A random-field ferromagnet on the honeycomb lattice, repeating every 18 sites

The infinite honeycomb lattice consists of the integer points (x, y) with x − y not divisible by 3, with metric R² = x² + xy + y². Spins σ = ±1 have H = −Σ J σσ′ − Σ η σ, with bonds on the pairs at R² = 1. The couplings have periods (3,3) and (−3,6). A cell's sites are a (1,0), b (0,1), c (2,1), d (0,2), e (1,2), f (3,2), g (−1,3), h (1,3), i (2,3), j (−1,4), k (0,4), l (2,4), m (−2,5), n (0,5), o (1,5), p (−1,6), q (1,6), r (0,7). Two letters name a bond, which may cross into the next cell. Unless listed, J = 1 and η = 0.

Sample 1: η = −1 on a, r; η = 1 on b, d; η = −2 on m, n; η = 2 on i, l, o.
Sample 2: η = −1 on g, k; η = 1 on n; η = 2 on b, e, o; η = −3 on f, j, p; η = 3 on a, h.
Sample 3: η = −1 on b, f, l; η = 1 on d, e, n; η = −2 on p; η = 2 on o, q; η = −3 on m; η = 3 on c, g.
Sample 4: η = 1 on b, c; η = −2 on a, o, q; η = 2 on i, l, n; η = −3 on j; η = 3 on r.

Bound each sample's ground-state energy per cell, E₀, over all configurations of the infinite lattice.

Per cell, E = −S + 2W, where S is the sum of the strengths |J| and |η|, and W is that sum over the broken (positive) terms. A path of bonds between opposite fields, written [a…b], must break a bond or an end's field. If such paths are weighted so that those through each term add to at most its strength, their total weight is at most W. Those tried here repeat no letter and have at most 6 terms.

Sample 1 has S = 41. Its shortest candidates have 3 terms ([ab], [no]), and the best weights give W ≥ 2. Breaking ab, no in every cell would pay for these, but gives [ifr] no break. Allowing up to 4, 5 terms (9, 25 candidates) gives 4, 6.
The certificate puts weight 1 on [ab], [no], [ifm], [oqr], [dgjm], [ihkn]. So E₀ ≥ −41 + 2·6 = −29.
Setting σ = +1 on the whole cell breaks a, m, n, r (a single letter is a field), so W = 6 and E₀ = −29. The shortest paths proved 33% of W. A ground state can break terms with spare strength only at zero density, and here these are am, ap, bd, bl, ce, cp, cr, de, eh, fr, gq, il, jk, lo, np, l.

Sample 2 has S = 51. Its shortest candidates have 3 terms ([ap], [hk], [kn], [np]), and the best weights give W ≥ 3. Breaking ap, np, k in every cell would pay for these, but gives [amj] no break. Allowing up to 4, 5 terms (17, 39 candidates) gives 8, 9.
The certificate puts weight 1 on [ap], [hk], [amj], [ecp], [edg], [fih], [jkn], [onp], [frqo]. So E₀ ≥ −51 + 2·9 = −33.
Setting σ = +1 only on a, b, d, e, h, i, l, o breaks am, ap, ce, dg, fi, hk, no, oq, n, so W = 9 and E₀ = −33. The shortest paths proved 33% of W. Strength is spare on ab, bd, bl, cr, eh, fm, gj, gq, il, lo, a, b, f, h, j.

Sample 3 has S = 48. Its shortest candidates have 3 terms ([bd], [cp], [lo], [np]), and the best weights give W ≥ 4. Breaking bd, cp, lo, np in every cell would pay for these, but gives [crf] no break. Allowing up to 4, 5 terms (15, 43 candidates) gives 6, 7.
The certificate puts weight 1 on [bd], [cp], [lo], [np], [gjm], [crfm], [ehif]. So E₀ ≥ −48 + 2·7 = −34.
Setting σ = −1 only on a, b, f, i, l, m, p breaks bd, cp, fr, hi, jm, lo, np, so W = 7 and E₀ = −34. The shortest paths proved 57% of W. Strength is spare on ab, am, ap, bl, ce, de, dg, gq, hk, il, jk, kn, no, oq, qr, c, g, m, o, q.

Sample 4 has S = 47. Its shortest candidates have 3 terms ([ab], [lo], [no], [qr]), and the best weights give W ≥ 4. Breaking ab, lo, no, qr in every cell would pay for these, but gives [apc] no break. Allowing up to 4, 5 terms (14, 30 candidates) gives 6, 8.
The certificate puts weight 1 on [lo], [no], [qr], [abl], [apc], [jkn], [bdgj], [jmfr]. So E₀ ≥ −47 + 2·8 = −31.
Setting σ = −1 only on a, g, j, m, o, q breaks ab, ap, dg, fm, jk, lo, no, qr, so W = 8 and E₀ = −31. The shortest paths proved 50% of W. Strength is spare on am, ce, cr, de, eh, fi, gq, hi, hk, il, np, oq, i, q, r.

All this took 0.09 s.